Completing the square for a rounded linear potential in two dimensions

(a) A particle in two dimensions has H = −∇² + V with V = 4√(1 + r²) (ħ²/2m = 1). E₀ is its lowest energy with angular momentum ℓ = 1. Bound E₀ from below by factorizing H, and from above by a trial state.
(b) As in (a), with ℓ = 2.
(c) As in (a), with ℓ = 3.

Bounds are rounded outwards (lower ones down, upper ones up). Gaps, and the percentages by which bounds miss, come from the rounded numbers as printed.

(a) Writing ψ = re^(iθ)f(r) makes f a radial function in 4 dimensions, with ∇²f = f″ + 3f′/r and weight r³. Put y = 1/√(1 + r²) ∈ (0, 1], so that y′ = −ry³, r² = 1/y² − 1 and V = 4/y.

For real W(r), integrating ‖f′ + Wf‖² by parts gives H = A†A + U, with A = d/dr + W and U = V + div W − W², where div W = W′ + 3W/r. As A†A ≥ 0, E₀ ≥ inf U, and a number lies under U if the difference can be written with no negative term.

With W = ary, U = 4/y − a² + 3ay + a²y² + ay³, and inf U is largest near a = 1.69. For W = 3ry/2,
  div W = 9y/2 + 3y³/2 and W² = 9/4 − 9y²/4
  U = 4/y − 9/4 + 9y/2 + 9y²/4 + 3y³/2
  y(U − 49/6) = 4 − 125y/12 + 9y²/2 + 9y³/4 + 3y⁴/2 = (y − 2/3)²(743/96 + 17y/4 + 3y²/2) + (169/96)(y − 22/39)² ≥ 0
so E₀ ≥ 49/6 > 8.16.

With W = r(ay + by²), U = 4/y − a² + (3a − 2ab)y + (a² − b² + 2b)y² + (2ab + a)y³ + (b² + 2b)y⁴, and inf U is largest near a = 2.67 and b = −1.52. For W = r(5y/2 − 4y²/3),
  div W = 15y/2 − 8y²/3 + 5y³/2 − 8y⁴/3 and W² = 25/4 − 20y/3 − 161y²/36 + 20y³/3 − 16y⁴/9
  U = 4/y − 25/4 + 85y/6 + 65y²/36 − 25y³/6 − 8y⁴/9
  y(U − 427/50) = 4 − 1479y/100 + 85y²/6 + 65y³/36 − 25y⁴/6 − 8y⁵/9 = (y − 3/5)²[(1 − y)(3083/300 + 551y/90 + 8y²/9) + 1183/1500] + (103/6250 − 2y/125) ≥ 0
so E₀ ≥ 427/50 = 8.54.

Upper bound. The mean energy of any trial state is at least E₀. Take f = φ = y⁴, so that f′/φ = −4ry². Averaging over the normalized φ², ⟨yⁿ⁺²⟩/⟨yⁿ⟩ = (n + 4)/(n + 8) and ⟨y⟩ = 24/35 (a ratio of beta functions), so ⟨1/y⟩ = 8/5, ⟨y²⟩ = 1/2 and ⟨y⁴⟩ = 3/10. Then
  kinetic = ⟨16y² − 16y⁴⟩ = 8 − 24/5 = 16/5
  potential = ⟨4/y⟩ = 32/5
and E₀ ≤ 16/5 + 32/5 = 48/5 = 9.6.

So 8.54 ≤ E₀ ≤ 9.60, a gap of 22% of the height above the bottom of the well (4.75). Numerically (uncertified) E₀ ≈ 8.749. On the same scale the lower bounds 8.16 and 8.54 miss it by 12% and 4.4%, and the upper by 18%. In the numerical state, and for the last W, ⟨A†A⟩ makes up 12% of E₀ − 427/50 and ⟨U − 427/50⟩ the other 88%.

(b) Writing ψ = r²e^(2iθ)f(r) makes f a radial function in 6 dimensions, with ∇²f = f″ + 5f′/r and weight r⁵.

For real W(r), integrating ‖f′ + Wf‖² by parts gives H = A†A + U, with A = d/dr + W and U = V + div W − W², where div W = W′ + 5W/r.

With W = ary, U = 4/y − a² + 5ay + a²y² + ay³, and inf U is largest near a = 1.89. For W = 2ry,
  div W = 10y + 2y³ and W² = 4 − 4y²
  U = 4/y − 4 + 10y + 4y² + 2y³
  y(U − 51/5) = 4 − 71y/5 + 10y² + 4y³ + 2y⁴ = 2(y² + y − 3/4)² + 11(y − 28/55)² + 53/2200 ≥ 0
so E₀ ≥ 51/5 = 10.2.

With W = r(ay + by²), U = 4/y − a² + (5a − 2ab)y + (a² − b² + 4b)y² + (2ab + a)y³ + (b² + 2b)y⁴, and inf U is largest near a = 2.78 and b = −1.69. For W = r(8y/3 − 3y²/2),
  div W = 40y/3 − 6y² + 8y³/3 − 3y⁴ and W² = 64/9 − 8y − 175y²/36 + 8y³ − 9y⁴/4
  U = 4/y − 64/9 + 64y/3 − 41y²/36 − 16y³/3 − 3y⁴/4
  y(U − 211/20) = 4 − 3179y/180 + 64y²/3 − 41y³/36 − 16y⁴/3 − 3y⁵/4 = (y − 1/2)²[(1 − y)(1997/144 + 41y/6 + 3y²/4) + 209/144] + (1/2)(y − 7/12)² + y/2880 ≥ 0
so E₀ ≥ 211/20 = 10.55.

Upper bound. Take f = φ = y⁵, so that f′/φ = −5ry². Averaging over the normalized φ², ⟨yⁿ⁺²⟩/⟨yⁿ⟩ = (n + 4)/(n + 10) and ⟨y⟩ = 64/105 (a ratio of beta functions), so ⟨1/y⟩ = 64/35, ⟨y²⟩ = 2/5 and ⟨y⁴⟩ = 1/5. Then
  kinetic = ⟨25y² − 25y⁴⟩ = 10 − 5 = 5
  potential = ⟨4/y⟩ = 256/35
and E₀ ≤ 5 + 256/35 = 431/35 < 12.32.

So 10.55 ≤ E₀ ≤ 12.32, a gap of 26% of the height above the bottom of the well (6.82). Numerically (uncertified) E₀ ≈ 10.816. On the same scale the lower bounds 10.20 and 10.55 miss it by 9.0% and 3.9%, and the upper by 22%. In the numerical state, and for the last W, ⟨A†A⟩ makes up 10% of E₀ − 211/20 and ⟨U − 211/20⟩ the other 90%.

(c) Writing ψ = r³e^(3iθ)f(r) makes f a radial function in 8 dimensions, with ∇²f = f″ + 7f′/r and weight r⁷.

For real W(r), integrating ‖f′ + Wf‖² by parts gives H = A†A + U, with A = d/dr + W and U = V + div W − W², where div W = W′ + 7W/r.

With W = ary, U = 4/y − a² + 7ay + a²y² + ay³, and inf U is largest near a = 2.05. For W = 2ry,
  div W = 14y + 2y³ and W² = 4 − 4y²
  U = 4/y − 4 + 14y + 4y² + 2y³
  y(U − 73/6) = 4 − 97y/6 + 14y² + 4y³ + 2y⁴ = 2(y² + y − 2/3)² + (44/3)(y − 81/176)² + 29/6336 ≥ 0
so E₀ ≥ 73/6 > 12.16.

Upper bound. Take f = φ = y⁶, so that f′/φ = −6ry². Averaging over the normalized φ², ⟨yⁿ⁺²⟩/⟨yⁿ⟩ = (n + 4)/(n + 12) and ⟨y⟩ = 128/231 (a ratio of beta functions), so ⟨1/y⟩ = 128/63, ⟨y²⟩ = 1/3 and ⟨y⁴⟩ = 1/7. Then
  kinetic = ⟨36y² − 36y⁴⟩ = 12 − 36/7 = 48/7
  potential = ⟨4/y⟩ = 512/63
and E₀ ≤ 48/7 + 512/63 = 944/63 < 14.99.

So 12.16 ≤ E₀ ≤ 14.99, a gap of 32% of the height above the bottom of the well (8.74). Numerically (uncertified) E₀ ≈ 12.739. On the same scale the lower bound misses it by 6.6%, and the upper by 26%. In the numerical state, ⟨A†A⟩ makes up 17% of E₀ − 73/6 and ⟨U − 73/6⟩ the other 83%.